Ground state of 4 logarithmic charges on the real line beside 1 fixed charge

4 classical unit charges move on the real line, with the pair energy −ln|x − x′|. Each also has the energy U(x) = x²/2 − (1/2)x − 5 ln|x|, from a displaced harmonic trap and a charge 5 fixed at 0. Find the lowest energy E₀, and how many charges lie on each side of 0.

Bounds, including the cost of any other n, are rounded outwards (lower ones down, upper ones up). Gaps come from the printed bounds.

With the order fixed, and the number n of charges left of 0, every term is convex, so the energy lies above its tangent plane and a stationary point is that sector's minimum. Following Stieltjes, let y = Π(x − x_i). The force on x_i from the other mobile charges is y″/(2y′), and must equal U′ = x − 1/2 − 5/x. So xy″ + (−2x² + x + 10)y′ vanishes at all 4 zeros of y, and is a multiple of y. The leading power fixes the factor as −8x + λ, with λ still free.

Moving −8xy to the left leaves a tridiagonal eigenvalue problem for λ:
1 ↦ 8x
x ↦ 6x² + x + 10
x² ↦ 4x³ + 2x² + 22x
x³ ↦ 2x⁴ + 3x³ + 36x²
x⁴ ↦ 4x⁴ + 52x³
The leading minors of λ minus this matrix, by the three-term recursion, are
λ
λ² − λ − 80
λ³ − 3λ² − 210λ + 160
λ⁴ − 6λ³ − 345λ² + 934λ + 11040
λ⁵ − 10λ⁴ − 425λ³ + 2626λ² + 29144λ − 60800

The last has 5 real roots. Each gives a y with a different n, as isolating its zeros in interval arithmetic shows, so every sector is covered. Σx and E use the unrounded zeros.
λ | Σx | zeros | n | E, at least
−17.184 | 10.592 | 1.475, 2.219, 2.998, 3.899 | 0 | −9.0477
−7.655 | 5.827 | −2.294, 1.809, 2.677, 3.635 | 1 | −12.161003
1.87 | 1.065 | −2.729, −1.759, 2.243, 3.31 | 2 | −11.5818
11.529 | −3.764 | −3.05, −2.169, −1.4, 2.855 | 3 | −7.3833
21.441 | −8.72 | −3.317, −2.483, −1.782, −1.138 | 4 | 0.5745
Each sector attains its E, so −12.161003 ≤ E₀ ≤ −12.161002, with n = 1. Any other n costs at least 0.57 more. For n = 1, y ≈ x⁴ − 5.827x³ + 2.523x² + 30.91x − 40.37.

Cluster bounds, for comparison. Averaging over all subsets of m charges, E is 12/(m(m − 1)) times the mean energy of a subset in the weaker field tU, with t = (m − 1)/3. The same equation gives a subset's minimum. The last column is the gap per pair, relative to the unit coupling.
m | t | best positions | minimum | factor | lower bound | gap
2 | 1/3 | −2.279, 2.844 | −2.62912 | 6 | −15.775 | 60%
3 | 2/3 | −2.29, 2.087, 3.39 | −6.79343 | 2 | −13.587 | 24%